14 electrons in a two-dimensional parabolic dot

N = 14 electrons have H = Σ½(pᵢ² + rᵢ²) + ΣV(rᵢⱼ) on ℝ², in oscillator units, with V = 10/r for each of 91 pair distances r. The ratio of the oscillator length to the effective Bohr radius is thus 10. E is the ground-state energy.

Bounds are rounded outwards (lower ones down, upper ones up), and the constants in the Onsager bound in the safe direction. Gaps come from the printed numbers.

Filling shells gives 2 × 1 + 4 × 2 + 6 × 3 + 2 × 4 = 36 for V = 0, of which 35 is internal. Keeping fractions x of the internal kinetic energy and y of the trap leaves 35√(xy).

Tangent: convexity in r² gives 1/r ≥ 3/(2 × 5.25) − r²/(2 × 5.25³). Over 91 pairs that uses 14 × 10/5.25³ = 0.96750 of the trap, so E ≥ 1 + 35√0.03250 + 1365/5.25, at least 267.30.

Pairs: give them 0.9 of the kinetic energy and 0.99 of the trap, as 1.8p²/14 + 0.99r²/28 + 10/r each. Its levels are certified to be at least 2.9956 if even and 3.0004 if odd, and the Young diagram [2⁷] allows the most even pairs, (91 − 35)/2 = 28. So E ≥ 1 + 35√(0.1 × 0.01) + 28 × 2.9956 + 63 × 3.0004 ≥ 275.00. Giving them everything, as Hall and Post do, yields 275.44, which is better.

Onsager: centre a countercharge 14 on the centre of mass, ρ = 0, with surface density ∝ √(7² − ρ²). In the plane its potential is at least 10.5π(1 − ρ²/98)/7, and its self-energy is 58.8π/7. Spreading each electron on a sphere of radius 7/√42 costs at most √42/7. As field energy is positive, ΣV + 0.961713 × ½Σρᵢ² ≥ 10 × (39.5840 − 12.9615) up to rounding, so E ≥ 1 + 35√0.038287 + 266.2250, at least 274.07.

From above, average the C(8, 2) determinants of least quanta at internal frequency Ω. By relative quanta q, with 1/r in units of √(πΩ/2):
q | pairs | ⟨1/r⟩ | product
0 | 817/64 | 1 | 12.766
1 | 8907/224 | 1/2 | 19.882
2 | 4917/448 | 1/2 | 5.488
3 | 2337/112 | 3/8 | 7.825
4 | 1585/448 | 3/8 | 1.327
5 | 675/224 | 5/16 | 0.942
6 | 5/64 | 5/16 | 0.024
The sum is 48.254, so the energy is 1 + 17.5(Ω + 1/Ω) + 604.774√Ω, and Ω = 0.15 gives E ≤ 354.52.

Relative to the shift 354.52 − 36, the gaps are 27% for the tangent, 25% for pairs and 25% for Onsager, so 275.44 ≤ E ≤ 354.52.

For other N:
N | free | tangent point | tangent bound | radius | Onsager | Ω | upper
7 | 13 | 4.2 | 78.81 | 5.6 | 70.37 | 0.17 | 104.17
13 | 32 | 5.15 | 234.99 | 6.85 | 237.98 | 0.15 | 311.32
15 | 40 | 5.4 | 301.15 | 7.15 | 312.23 | 0.15 | 399.87
28 | 100 | 6.6 | 876.07 | 8.75 | 986.61 | 0.13 | 1172.84